Weighted Anderson clusters for the spin-1 Heisenberg orthogonal-dimer chain

Each cell n ∈ ℤ has spins aₙ, bₙ, cₙ and dₙ of length 1 (ħ = 1), and

H = Σₙ [aₙ·bₙ + aₙ·cₙ + bₙ·dₙ + cₙ·dₙ + 0.5 (bₙ·cₙ + dₙ·aₙ₊₁)].

Bound the ground-state energy per cell, e, by sharing each coupling among its copies in a finite cluster, equally and then optimally.

Gaps come from the printed, rounded bounds.

If the translates of K add up to H, then e is at least K's lowest level. All bounds are verified and rounded outwards. On the consecutive sites a₁, b₁, c₁, d₁, a₂, b₂ (written a₁…b₂), equal shares give

K = (1/2) (a₁·b₁ + a₂·b₂ + b₁·c₁ + d₁·a₂) + a₁·c₁ + b₁·d₁ + c₁·d₁.

The lowest sectors of K begin at −5.997 for total spin 0 (15 multiplets), −5.608 for 1 (36), −4.812 for 2 (40) and −3.666 for 3 (29). So e ≥ −5.997.

The lowest multiplet has ⟨a₁·b₁⟩ = −1.28 and ⟨a₂·b₂⟩ = −1.88. To first order, moving part of a positive coupling to a copy with a higher mean raises the level. Optimizing and rounding gives

K = a₁·b₁ + a₁·c₁ + b₁·d₁ + c₁·d₁ + 0.5 b₁·c₁ + 0.5 d₁·a₂.

The lowest sectors of K begin at −5.7703 for total spin 0, −5.7703 for 1, −5.7703 for 2 and −4.527 for 3. So e ≥ −5.771. These shares leave b₂ out altogether.

Matrix-product states of bond dimension χ give e ≤ −4.932 (χ = 2), −5.518 (χ = 4), −5.608 (χ = 8) and −5.634 (χ = 16 to 48). For 9 of the 14 clusters tried, picked by their results, the table has the lower bound with equal shares, that level's total spin, and the bound with optimized shares. A gap is the distance to −5.634 as a fraction of |e| ≈ 5.634.

cluster | spins | states | equal shares | total spin | gap | optimized | gap | time
a₁…a₂ | 5 | 243 | −5.771 | 1 | 2.4% | −5.771 | 2.4% | 0.02 s
a₁…b₂ | 6 | 729 | −5.997 | 0 | 6.4% | −5.771 | 2.4% | 0.04 s
b₁…c₂ | 6 | 729 | −5.830 | 0 | 3.5% | −5.830 | 3.5% | 0.02 s
c₁…d₂ | 6 | 729 | −5.997 | 0 | 6.4% | −5.771 | 2.4% | 0.04 s
d₁…a₃ | 6 | 729 | −5.68901 | 2 | 0.98% | −5.68901 | 0.98% | 0.02 s
c₁…a₃ | 7 | 2187 | −5.940 | 1 | 5.4% | −5.68901 | 0.98% | 0.1 s
b₁…a₃ | 8 | 6561 | −5.738 | 0 | 1.8% | −5.68901 | 0.98% | 0.2 s
a₁…a₃ | 9 | 19683 | −5.706 | 1 | 1.3% | −5.656 | 0.39% | 1 s
d₁…d₃ | 9 | 19683 | −5.706 | 1 | 1.3% | −5.656 | 0.39% | 1 s

So −5.656 ≤ e ≤ −5.634. The lower bound comes from the row d₁…d₃, whose shares are listed below. The cluster b₁…c₂, which cuts a₁·b₁, a₁·c₁ on the left and b₂·d₂, c₂·d₂ on the right, leaves an optimized gap of 0.196, which is 3.6 times the 0.05501 of d₁…a₃, which cuts b₁·d₁, c₁·d₁ on the left and a₃·b₃, a₃·c₃ on the right. On c₁…a₃ optimizing gains 0.25099. With the rest kept equal, reweighting cₙ·dₙ alone recovers over 99.9% of the unrounded gain; dₙ·aₙ₊₁ alone, 4% (separate gains need not add up).

On d₁…d₃, the rounded shares below, listed from left to right, prove e ≥ −5.656. At the optimum, some state of the lowest level gives all copies of a term one mean. The means are uncertified.

term | copies' means at equal shares | new shares | common mean at the optimum | trial state
aₙ·bₙ | −1.40, −1.47 | 0.6, 0.4 | −1.457 | −1.466
aₙ·cₙ | −1.40, −1.47 | 0.6, 0.4 | −1.457 | −1.466
bₙ·dₙ | −1.45, −1.50 | 0.9, 0.1 | −1.463 | −1.466
cₙ·dₙ | −1.45, −1.50 | 0.9, 0.1 | −1.463 | −1.466
bₙ·cₙ | 1.00, 1.00 | 0.25, 0.25 | 1.000 | 1.000
dₙ·aₙ₊₁ | −1.00, −0.56 | 0.15, 0.35 | −0.633 | −0.539

With coupling J on bₙ·cₙ and dₙ·aₙ₊₁, the cluster a₁…b₂ has these rounded best shares. The upper bounds use χ ≤ 16.

J | equal-share bound | shares of aₙ·bₙ | e ≥ | e ≤
0.25 | −6.087 | 1, 0 | −5.822 | −5.783
0.75 | −5.995 | 1, 0 | −5.798 | −5.549
1 | −6.082 | 1, 0 | −5.871 | −5.516
1.5 | −7.123 | 0.75, 0.25 | −6.932 | −6.427